Quantum Max Cut on a graph with 10 vertices and 18 edges, with weights

On 10 qubits, hᵢⱼ = (1 − SWAPᵢⱼ)/2 projects on a singlet. Bound the top eigenvalue λ of Σ w hᵢⱼ over the 18 edges:
w = 3 on 1–7, 3–5, 4–9, 5–6, 5–7, 5–9, 7–8, 7–9, 9–10
w = 2 on 1–2, 2–3, 2–10, 4–5, 6–7, 8–9
w = 1 on 1–6, 3–4, 8–10

Bounds are rounded outwards (lower ones down, upper ones up). Percentages come from the printed bounds, and the share of λ that the matching achieves is rounded down.

Any state's score bounds λ from below. A maximum cut, {1,4,5,8,10} | {2,3,6,7,9}, misses 2–3, 4–5, 6–7, 7–9, 8–10, and scores 32/2 as a product state. Singlets on the matching 1–6, 2–10, 3–5, 4–9, 7–8 leave 1/4 on the other edges, and score 12 + 30/4 = 19.5.

From above, a star of d edges has Σh ≤ (d+1)/2, so the positive parts of 2⟨h⟩ − 1 form a fractional matching. Its dual, yᵢ + yⱼ ≥ w with y = 5/2 on {5,7,9}, 3/2 on {2} and 1/2 on {1,3,4,6,8,10}, gives λ ≤ (42 + 12)/2 = 27.

Squares of Hermitian operators are nonnegative, and expand by h² = h and {hᵢⱼ, hᵢₖ} = (hᵢⱼ + hᵢₖ − hⱼₖ)/2. Images are under the 3 symmetries generated by (1 3 10)(4 8 6)(5 9 7).
  (2 − (h₁,₂ + h₂,₃ + h₂,₁₀))² = 4 − 2(h₁,₂ + h₂,₃ + h₂,₁₀) − 0.5(h₁,₃ + h₁,₁₀ + h₃,₁₀), weight 228
  (10 − 4h₁,₇ − 2h₅,₇ − h₆,₇ − 6h₇,₈ − 3h₇,₉)² = 100 − 40h₁,₇ − 22h₅,₇ − 11.5h₆,₇ − 54h₇,₈ − 31.5h₇,₉ − 4h₁,₅ − 2h₁,₆ − 12h₁,₈ − 6(h₁,₉ + h₅,₈) − h₅,₆ − 3(h₅,₉ + h₆,₈) − 1.5h₆,₉ − 9h₈,₉, weight 12, 3 images
  (3 − 2(h₁,₆ + h₁,₇ + h₆,₇))² = 9 − 6(h₁,₆ + h₁,₇ + h₆,₇), weight 34, 3 images
  (3 − 2(h₄,₅ + h₄,₉ + h₅,₉))² = 9 − 6(h₄,₅ + h₄,₉ + h₅,₉), weight 1, 3 images
The weighted sum is ≥ 0, with constant 228×4 + 3×12×100 + 3×34×9 + 3×9 = 5457. Dropping non-edges, each coefficient of −h should reach 228w:
  1–2, 2–3, 2–10: 228×2 = 456
  1–6, 3–4, 8–10: 12×2 + 34×6 = 228
  1–7, 3–5, 9–10: 12×40 + 34×6 = 684
  4–5, 6–7, 8–9: 12×11.5 + 12×9 + 34×6 + 6 = 456
  4–9, 5–6, 7–8: 12×1 + 12×54 + 6 = 666, short by 18 each
  5–7, 5–9, 7–9: 12×22 + 12×31.5 + 12×3 + 6 = 684
Since h ≤ 1, λ ≤ (5457 + 54)/228 < 24.1711.

Diagonalization certifies 21.5741 ≤ λ ≤ 21.5742. Measured from the lower end, the stars are 25% off and these squares 12%. At level k of a hierarchy, a semidefinite program finds the best sum of squares of degree-k polynomials in Paulis or swaps:
  Pauli level 1 (15 moments): λ ≤ 28.4055, 32% off
  swap level 1 (225 moments): λ ≤ 22.2892, 3.3% off
  Pauli level 2 (225 moments, 0.1 s): λ ≤ 21.9024, 1.5% off
  swap level 1 plus products of two edges (981 moments, 3 s): λ ≤ 21.5811, 0.032% off

Uncertified ⟨h⟩ at swap level 1 (in brackets, one of several top eigenstates, symmetrized), for one edge of each symmetry class: 0.61 (0.52) on 1–2, 0.52 (0.48) on 1–6, 0.64 (0.62) on 1–7, 0.23 (0.19) on 4–5, 0.73 (0.76) on 4–9, 0.38 (0.38) on 5–7.

Total spin 5 scores 0. For each lower total spin S, the top eigenvalue, and its bound from swap level 1 with ⟨hS²⟩ = S(S+1)⟨h⟩ imposed:
  S = 4, irrep [9,1], dimension 10 − 1 = 9: x/2 ≈ 9.145, where x³ − 29x² + 223x − 496 = 0; bound 9.188
  S = 3, irrep [8,2], dimension 45 − 10 = 35: 15.118; bound 15.716
  S = 2, irrep [7,3], dimension 120 − 45 = 75: 19.276; bound 20.022
  S = 1, irrep [6,4], dimension 210 − 120 = 90: 21.529; bound 22.084
  S = 0, irrep [5,5], dimension 252 − 210 = 42: 21.574; bound 22.165
Only S = 0 and 1 have bounds reaching λ.

By the printed squares alone, the matching achieves 19.5/24.1711 ≥ 80.6% of λ.